Fermions at fillings 1/7, 1/3 and 1/2 of the n = 1 Landau level, with dipolar repulsion

Spin-polarized fermions on the infinite plane are confined to the n = 1 Landau level, with ν particles per flux quantum. Lengths are in magnetic lengths. Parallel dipoles stand side by side in a frozen Gaussian transverse state with oscillator length 0.2. The net contact term is tuned to zero, and the rest falls as 1/r³. The pair potential is v(r) = (4/√π) ∫₀^∞ s² exp(−s²r²) ds/(1 + 0.08s²)^(3/2). The level's form factor is F = 1 − (1/2)x, with x = k². We bound ε, the least interaction energy per particle less the uniform mean field, in this projected model.

Bounds are rounded outwards: lower ones and their terms down, and upper ones (the trial states' energies) up. Gaps and percentages come from the printed numbers.

The guiding centres Rⱼ have a structure factor s = ⟨|Σⱼ exp(ik·Rⱼ)|²⟩/N ≥ 0, averaged over angles and without the mean density's peak. Write x = k² and [f] = ∫s f exp(−x/2) dx. A particle has on average aₘ = 2ν − 2(−1)ᵐ + [Lₘ] ≥ 0 partners of relative angular momentum m, with Laguerre's Lₘ(x). The statistics make aₘ = 0 for even m. With U = (1 − (1/2)x)² v̂/(4π), ε = ε₀ + [U]/2, where ε₀ = −½∫U exp(−x/2) dx = −1.243593, rounded down. Since s ≥ 0, any W ≤ U has [W] ≤ [U]. A certificate is a W whose moment the constraints bound from below. Interval arithmetic proves each inequality for all x > 0.

Those are the pair constraints. For three-fermion operators O, ⟨O†O + OO†⟩ ≥ 0 gives matrix conditions on the same unknowns. T2 is for a pair with odd m and a hole with angular momentum j about it, up to some m + j. Its diagonal is aₘ/4 + [ψ] ≥ 1, where ψ = 2(i!/(i + l)!) xˡ Lᵢ⁽ˡ⁾(x)² exp(−x/2), i = min(m, j) and l = |m − j|. T1 is for three particles, up to some total angular momentum, and starts with 3a₁ + a₃ ≥ 16 − 16/(3ν).

ν = 1/7. Use T2 for m = 3 and j = 4, with ψ = (1/2)x(4 − 6x + 2x² − (1/6)x³)² exp(−x/2).
W = 0.722L₀ + 0.113L₁ + 0.607L₂ + 0.06975L₃ + 0.015ψ = 1.51175 − 1.53625x + 0.81625x²/2 − 0.06975x³/6 + 0.015ψ ≤ U

x | 0.5 | 1 | 1.5 | 2 | 4 | 7 | 10.1 | 15
U | 0.9437 | 0.3914 | 0.0929 | 0 | 1.248 | 6.792 | 15.97 | 35.84
W | 0.8506 | 0.3721 | 0.0924 | −0.0114 | 1.160 | 6.781 | 15.94 | 33.51

So [W] = 2.3075 − 3.0235ν + 0.113a₁ + 0.066a₃ + 0.015(a₃/4 + [ψ] − 1), and ε ≥ −1.243593 + 0.937785 = −0.305808.

ν = 1/3. Use T2 for m = 1 and j = 2, with ψ = x(2 − x)² exp(−x/2). The optimum with pair constraints alone violates it, with a₁/4 + [ψ] = 0.767.
W = 0.573L₀ + 0.02625L₁ + 0.536L₂ + 0.036L₃ + 0.061ψ = 1.17125 − 1.20625x + 0.644x²/2 − 0.036x³/6 + 0.061ψ ≤ U

x | 0.5 | 1 | 2.3 | 4.7 | 7 | 11.4 | 15
U | 0.944 | 0.391 | 0.031 | 2.193 | 6.792 | 20.67 | 35.84
W | 0.701 | 0.318 | 0.031 | 2.191 | 6.770 | 20.58 | 35.36

So [W] = 2.1545 − 2.3425ν + 0.011a₁ + 0.036a₃ + 0.061(a₁/4 + [ψ] − 1), and ε ≥ −1.24360 + 0.68683 = −0.55677.

ν = 1/2. Use T2 for m = 1 and j = 2, with ψ = x(2 − x)² exp(−x/2). The optimum with pair constraints alone violates it, with a₁/4 + [ψ] = 0.700.
W = 0.608L₀ + 0.05825L₁ + 0.543L₂ + 0.037L₃ + 0.077ψ = 1.24625 − 1.25525x + 0.654x²/2 − 0.037x³/6 + 0.077ψ ≤ U

x | 0.5 | 1 | 1.6 | 4 | 6.1 | 11.2 | 15
U | 0.944 | 0.391 | 0.059 | 1.248 | 4.740 | 19.91 | 35.84
W | 0.767 | 0.359 | 0.059 | 1.229 | 4.731 | 19.81 | 35.29

So [W] ≥ 1.01158 + 0.024a₃ + 0.077(a₁/4 + [ψ] − 1) + 0.013(3a₁ + a₃ − 16/3), and ε ≥ −1.24360 + 0.50579 = −0.73781.

Upper bounds come from Hartree–Fock states. Uniform occupation gives νε₀, and each density wave adds its direct energy less its exchange. Each crystal starts as named and is iterated towards self-consistency, which changes its pattern where marked. One crystal that converged poorly is left out.

State | ν = 1/7 | ν = 1/3 | ν = 1/2
uniform occupation | −0.17765 | −0.4145 | −0.6217
stripes | −0.24380 (period 5.1) | −0.4923 (period 4.9) | −0.6844 (period 5)
triangular Wigner crystal | −0.26330 | −0.4945 | −0.6620
triangular crystal of 2-particle bubbles | −0.25306 (relaxed to a honeycomb) | −0.4948 | −0.6849
triangular crystal of 3-particle bubbles | – | – | −0.6759

Optimized lower bounds follow, first from the pair constraints up to a given m, and last with one group of them left out.

Constraints | ν = 1/7 | ν = 1/3 | ν = 1/2 | Time
s ≥ 0 alone | −1.24360 | −1.2436 | −1.2436 | –
m ≤ 1 | −1.24360 | −1.2436 | −1.2436 | 0.03 s
m ≤ 3 | −0.30590 | −0.5643 | −0.7557 | 0.03 s
m ≤ 5 | −0.27279 | −0.5643 | −0.7533 | 0.04 s
m ≤ 7 | −0.26777 | −0.5643 | −0.7533 | 0.05 s
m ≤ 11 | −0.26655 | −0.5619 | −0.7516 | 0.07 s
m ≤ 15 | −0.26654 | −0.5608 | −0.7503 | 0.1 s
m ≤ 19 | −0.26651 | −0.5608 | −0.7503 | 0.1 s
pairs and T1 to 15 | −0.26651 | −0.5608 | −0.7234 | 0.2 s
pairs and T2 to 4 | −0.26651 | −0.5518 | −0.7334 | 0.1 s
pairs and T2 to 10 | −0.26650 | −0.5416 | −0.7217 | 0.4 s
pairs and T1 to 15 and T2 to 16 | −0.26643 | −0.5375 | −0.7154 | 1 s
m ≤ 19 without the statistics' zeros | −0.26653 | −0.5624 | −0.7552 | –
m ≤ 19 without aₘ ≥ 0 | −0.40479 | −0.5912 | −0.7543 | –

With gaps relative to the best trial state's gain over uniform occupation:
At ν = 1/7, −0.26643 ≤ ε ≤ −0.26330 (3.7%); T1 and T2 close 2.5% of the gap that pairs leave.
At ν = 1/3, −0.5375 ≤ ε ≤ −0.4948 (53%); T1 and T2 close 35% of the gap that pairs leave.
At ν = 1/2, −0.7154 ≤ ε ≤ −0.6849 (48%); T1 and T2 close 53% of the gap that pairs leave.

The first amplitudes at the relaxations' optima are uncertified, and 0 means under 0.0005.

m | 1 | 3 | 5 | 7
pseudopotential Vₘ | 0.174 | 0.117 | 0.0236 | 0.0109
ν = 1/7: aₘ with pair constraints | 0 | 0 | 0 | 0
with T1 and T2 | 0 | 0 | 0 | 0
in the best trial state | 0 | 0.01 | 0.10 | 0.39
ν = 1/3: aₘ with pair constraints | 0.12 | 0 | 5.10 | 1.19
with T1 and T2 | 0.59 | 0 | 3.00 | 1.59
in the best trial state | 1.04 | 0.37 | 1.08 | 1.63
ν = 1/2: aₘ with pair constraints | 1.49 | 0 | 5.08 | 1.71
with T1 and T2 | 1.54 | 0.83 | 3.25 | 1.93
in the best trial state | 1.46 | 1.64 | 2.28 | 2.47